Entropy of a five-state model with exclusions on the square lattice

Each site of the infinite square lattice is in one of the states a, b, c, d, e. Nearest neighbours must form one of the pairs aa, ab, ac, bb, bc, cd, de, in either order. All allowed configurations have weight 1. Bound κ = lim Z^(1/N), where Z sums these weights on a rectangle of N sites with free boundaries. The entropy per site is ln κ.

Bounds are rounded outwards (lower ones down, upper ones up), and the gaps between them come from the printed numbers.

Let λₙ and μₙ be the growth factors of Z per row on an open strip and on a cylinder, with rows of n sites. Building Z column by column instead uses a matrix S that is symmetric, because the weights are mirror symmetric. Rayleigh's principle for S, with half of a strip as trial vector, gives κ^(n−m) ≥ λₙ/λₘ for odd m < n, and tr Sⁿ gives κⁿ ≤ μₙ for even n (Calkin–Wilf).

Each growth factor is the top eigenvalue of a transfer matrix T. Rows equivalent under spatial symmetry or exchanging a with b form one class, as do those joined by a slash, which continue alike. Entry (i, j) sums the weights of all rows of class j that can follow one of class i. Rows that are forbidden, or that nothing can follow, are left out.

Strip of 1, on a, c, d, e: T = [2 1 0 0; 2 0 1 0; 0 1 0 1; 0 0 1 0] has the characteristic factor x⁴ − 2x³ − 4x² + 4x + 2, so λ₁ ≈ 2.8260.
Strip of 2, on aa/ab, ac, cd, de: T = [4 4 0 0; 4 2 1 0; 0 2 1 1; 0 0 1 1] has the characteristic factor x⁴ − 8x³ + 2x² + 26x − 8, so λ₂ ≈ 7.2506. Closing it changes nothing, so μ₂ = λ₂.
Strip of 3, on aaa/aab/aba, aac/abc, aca/acb, acd, cac, cdc, cde, dcd, ded, ede: T = [8 8 4 0 2 0 0 0 0 0; 8 4 4 2 0 0 0 0 0 0; 8 8 0 0 2 1 0 0 0 0; 0 4 0 0 2 1 1 0 0 0; 8 0 4 4 0 0 0 1 0 0; 0 0 4 4 0 0 0 1 1 0; 0 0 0 2 0 0 0 1 1 0; 0 0 0 0 2 1 2 0 0 1; 0 0 0 0 0 1 2 0 0 1; 0 0 0 0 0 0 0 1 1 0] maps (188, 149, 157, 47, 123, 44, 6, 16, 3, 1) to (3570, 2822, 2986, 892, 2336, 835, 113, 303, 57, 19), so 113/6 ≤ λ₃ ≤ 2986/157. Numerically, λ₃ ≈ 18.979.
Cylinder of 3, on aaa/aab, aac/abc: T = [8 12; 8 8], so μ₃ = 8 + 4√6 ≈ 17.798.
Strip of 4, on aaaa/aaab/aaba/aabb/abab/abba, aaac/aabc/abac/abbc, aaca/aacb/abca/abcb, aacd/abcd, acac/acbc, acdc, acde, caac/cabc, cacd, cdcd, cded, dcde, dede: T = [16 16 16 0 8 0 0 4 0 0 0 0 0; 16 8 16 4 4 0 0 0 2 0 0 0 0; 16 16 8 0 4 2 0 4 0 0 0 0 0; 0 8 0 0 4 2 2 4 0 0 0 0 0; 16 8 8 4 4 2 0 0 2 1 0 0 0; 0 0 8 4 4 2 0 0 2 1 1 0 0; 0 0 0 4 0 0 0 0 2 1 1 0 0; 16 0 16 8 0 0 0 0 0 0 0 0 0; 0 8 0 0 4 2 2 0 2 1 0 1 0; 0 0 0 0 4 2 2 0 2 1 1 1 1; 0 0 0 0 0 2 2 0 0 1 1 1 1; 0 0 0 0 0 0 0 0 2 1 1 1 1; 0 0 0 0 0 0 0 0 0 1 1 1 1], so λ₄ ≈ 49.778.
Cylinder of 4, on aaaa/aaab/aabb/abab, aaac/aabc/abac, acac/acbc, acdc, cdcd, cded, dede: T = [16 32 8 0 0 0 0; 16 24 4 2 0 0 0; 16 16 4 4 1 0 0; 0 8 4 4 1 1 0; 0 0 4 4 1 2 1; 0 0 0 2 1 2 1; 0 0 0 0 1 2 1], so μ₄ ≈ 47.558.

Each eigenvalue lies between a Rayleigh quotient and the largest ratio (Tv)ᵢ/vᵢ of a positive vector (Collatz–Wielandt), and what follows uses those enclosures unrounded, or the exact values. The table takes the best m, and gives the least gap so far in ln κ over the entropy, Δ ≈ 0.964 per site. The time at n = 5 includes finding μ₅.
n | m | κ ≥ | κ ≤ | gap/Δ | time
2 | 1 | 2.5657 | 2.6927 | 5.0% | <0.01 s
3 | 1 | 2.5915 | – | 4.0% | <0.01 s
4 | 3 | 2.6227 | 2.6261 | 0.13% | 0.01 s
5 | 3 | 2.6230 | – | 0.12% | 0.05 s
6 | 5 | 2.62338 | 2.62356 | 0.0071% | 0.4 s
7 | 5 | 2.62338 | – | 0.0071% | 0.4 s
8 | 7 | 2.623390 | 2.623404 | 0.00055% | 13 s

Parity matters here: μ₃^(1/3) = 2.611 is below κ. The trial vector may also weight the states a, b, c, d, e along each side of the strip: (5, 5, 4, 2, 1) lifts √(λ₃/λ₁) from 2.59154 to 2.62315, and (3, 2, 2, 1, 0) lifts √(λ₅/λ₃) from 2.623039 to 2.623387.

Altogether 0.9644673 ≤ ln κ ≤ 0.9644728. With activities exp(∓0.005) for state c, μ₈ gives κ ≤ 2.621102 and κ ≤ 2.625714. By convexity, with κ ≥ 2.623390, its share ρ of the sites obeys 0.1745 ≤ ρ ≤ 0.1771.